The quadrupole moment Θ_zz of BeS from energy bounds alone

BeS has a bond of 1.75 Å, with z pointing from Be to S. Ĥ is the Coulomb Hamiltonian of 8 electrons (12 more are frozen) in 8 orbitals: 5σ² 6σ² 2π⁴ of Hartree–Fock (RHF) in cc-pVTZ, and the 4 virtual combinations closest to the ANO-RCC-MB space. Its rounded integrals define a finite-basis problem, not the continuum one. Energies are in mEh, with totals counted from E(RHF) = −412.142 Eh. The Fock levels are 5σ −857 (76% on S), 6σ −414 (83% on S), 2π −335 (79% on S), 7σ −38 (94% on Be), 3π 134 (79% on Be) and 8σ 449 (64% on Be). Percentages are uncertified weights of orbitals on atoms and, below, of vectors in excitations i → a of the RHF determinant (only the largest are listed).

ψ is the lowest of 492 ¹A₁ states (in C₂v), and A is the quadrupole moment Θ_zz, ½Σq(3z² − r²) over all charges q, about the centre of nuclear charge (in ea₀²). Operators are projected on these states. Enclose ⟨A⟩ in ψ from the concavity of the lowest energy of Ĥ + λA, using a sharp floor under the second level and these trial states, found anew at each λ in fixed orbitals: configuration interaction truncated by excitation rank. Bounds are rounded outwards. Widths are taken from the printed bounds; other table entries, intermediate steps and diagnostics use unrounded values.

As exceptions, the worked example's bounds on ⟨A⟩, its δ, each λ* and ratios quoted in the text come from the printed numbers. The Ritz bound U is rounded up, and Temple's L down.

Shell by shell, RHF gives 16.596 (nuclei and frozen electrons) − 2×0.360 (5σ) − 2×2.984 (6σ) + 4×0.272 (2π) ≈ 11.00. A's spectrum lies between A₋ = −50 and A₊ = 16.2. With ψ as a trial state, the lowest ¹A₁ level of Ĥ + λ(A − 11) obeys E₀(λ) ≤ E₀(0) + λ(⟨A⟩ − 11). So ⟨A⟩ is enclosed by a Ritz bound U ≥ E₀(0) and Temple's L = E − σ²/(β − E) ≤ E₀(±λ), where E and σ are a trial state's mean energy and spread. β is the second level (at λ = 0, 81% 6σ → 7σ) rounded down, and is proved by an untimed Cholesky factorization after lifting the lowest state. λ is in mEh per ea₀².

CISDTQ (333 functions) has U = −55.26. At λ = 5, L = −69.053 − 35.450²/(20 + 69.053) ≈ −83.17, so ⟨A⟩ ≥ 11 + (−83.17 + 55.26)/5 ≈ 5.4. At λ = −10, L = −48.520 − 23.861²/(162 + 48.520) ≈ −51.23, so ⟨A⟩ ≤ 11 + (−55.26 + 51.23)/10 ≈ 10.6.
λ | E | σ | β | L | ⟨A⟩
−50 | −100.84 | 13.7 | 289 | −101.33 | ≤ 12.0
−20 | −53.46 | 20.0 | 229 | −54.88 | ≤ 11.0
−10 | −48.52 | 23.9 | 162 | −51.23 | ≤ 10.6
−5 | −49.77 | 26.5 | 117 | −53.99 | ≤ 10.8
−2 | −52.39 | 28.5 | 87 | −58.23 | ≤ 12.5
0 | −55.26 | 30.1 | 68 | −62.63 | –
1 | −57.15 | 31.0 | 58 | −65.52 | ≥ 0.7
2 | −59.39 | 32.0 | 48 | −68.95 | ≥ 4.1
5 | −69.05 | 35.5 | 20 | −83.17 | ≥ 5.4
10 | −99.87 | 41.1 | −29 | −123.75 | ≥ 4.1
20 | −329.73 | 35.3 | −302 | −374.57 | ≥ −5.0

Summed over excited states, the uncertified curvature −E₀″(0) is χ = 2×3.31²/124 (81% 6σ → 7σ) + 2×1.59²/308 (58% 2π² → 7σ²) + 2×3.80²/315 (58% 2π → 3π) + … ≈ 0.314. If the uncertainty δ = U − L(0) = 7.37 and χ stayed constant, ±λ would give a width of 2δ/λ + χλ, which is least, 4.3, at λ* = √(14.74/0.314) ≈ 6.9. Of the actual 5.2, rounding aside, about 57% comes from the errors of L, 41% from curvature and the rest from the error of U. Upper bounds E cannot replace L: doing so at λ = ±0.1 would claim [9.267, 9.298], and miss the true 9.256.

For each trial space, trying round λ in a range set by λ*, the excitation gap and A's spread, and with the width in units of 1.74, the distance from RHF's 11.00 to the uncertified true 9.26:
trial | dimension | ms each | δ | λ* | best λ tried | lower | upper | width
RHF | 1 | <0.1 | 720 | 68 | 5, −50 | A₋ | A₊ | 38
CISD | 51 | 0.2 | 78 | 22 | 10, −50 | −13 | 13 | 15
CISDT | 159 | 0.7 | 23 | 12 | 5, −20 | −1 | 12 | 7.5
CISDTQ | 333 | 3 | 7.4 | 6.9 | 5, −10 | 5.4 | 10.6 | 3.0
CISDTQ5 | 441 | 6 | 0.28 | 1.3 | ±1 | 8.77 | 9.66 | 0.51
CISDTQ56 | 485 | 7 | 0.013 | 0.29 | ±0.2 | 9.15 | 9.35 | 0.11

From CISDTQ to CISDTQ56, δ shrinks 570-fold and the width 26-fold. The RHF value, 10.998, is first excluded by CISDTQ, and CISDTQ56 proves that correlation in this space lowers ⟨A⟩ by 1.64 to 1.85 ea₀². ⟨A⟩ is positive, as CISDTQ is the first to prove. Of the uncertified shift, −1.74, changes of occupation (chiefly 6σ −0.058, 2π −0.099, 7σ +0.046, 3π +0.101 and 8σ +0.017) supply −1.19. The other −0.55 is off-diagonal, A_pq times the density matrix, with its largest terms from 6σ–7σ (2×2.47×(−0.103) ≈ −0.51), 2π–3π (4×1.61×(−0.0298) ≈ −0.19) and 7σ–8σ (2×5.49×0.0174 ≈ 0.19).

Varying Be–S, with new orbitals but λ kept near its best value above, CISDTQ56 gives:
Be–S | RHF value | β − U | δ | λ | lower | upper
1.50 Å | 8.37 | 136 | 0.0090 | ±0.5 | 7.34 | 7.46
1.75 Å | 11 | 124 | 0.013 | ±0.2 | 9.15 | 9.35
2.00 Å | 13.06 | 110 | 0.013 | ±0.2 | 10.19 | 10.47
2.40 Å | 13.18 | 92 | 0.0059 | ±0.1 | 10.10 | 10.37
2.80 Å | 11.52 | 49 | 0.0011 | ±0.1 | 8.69 | 8.95

So ⟨A⟩ rises at each step up to 2.00 Å.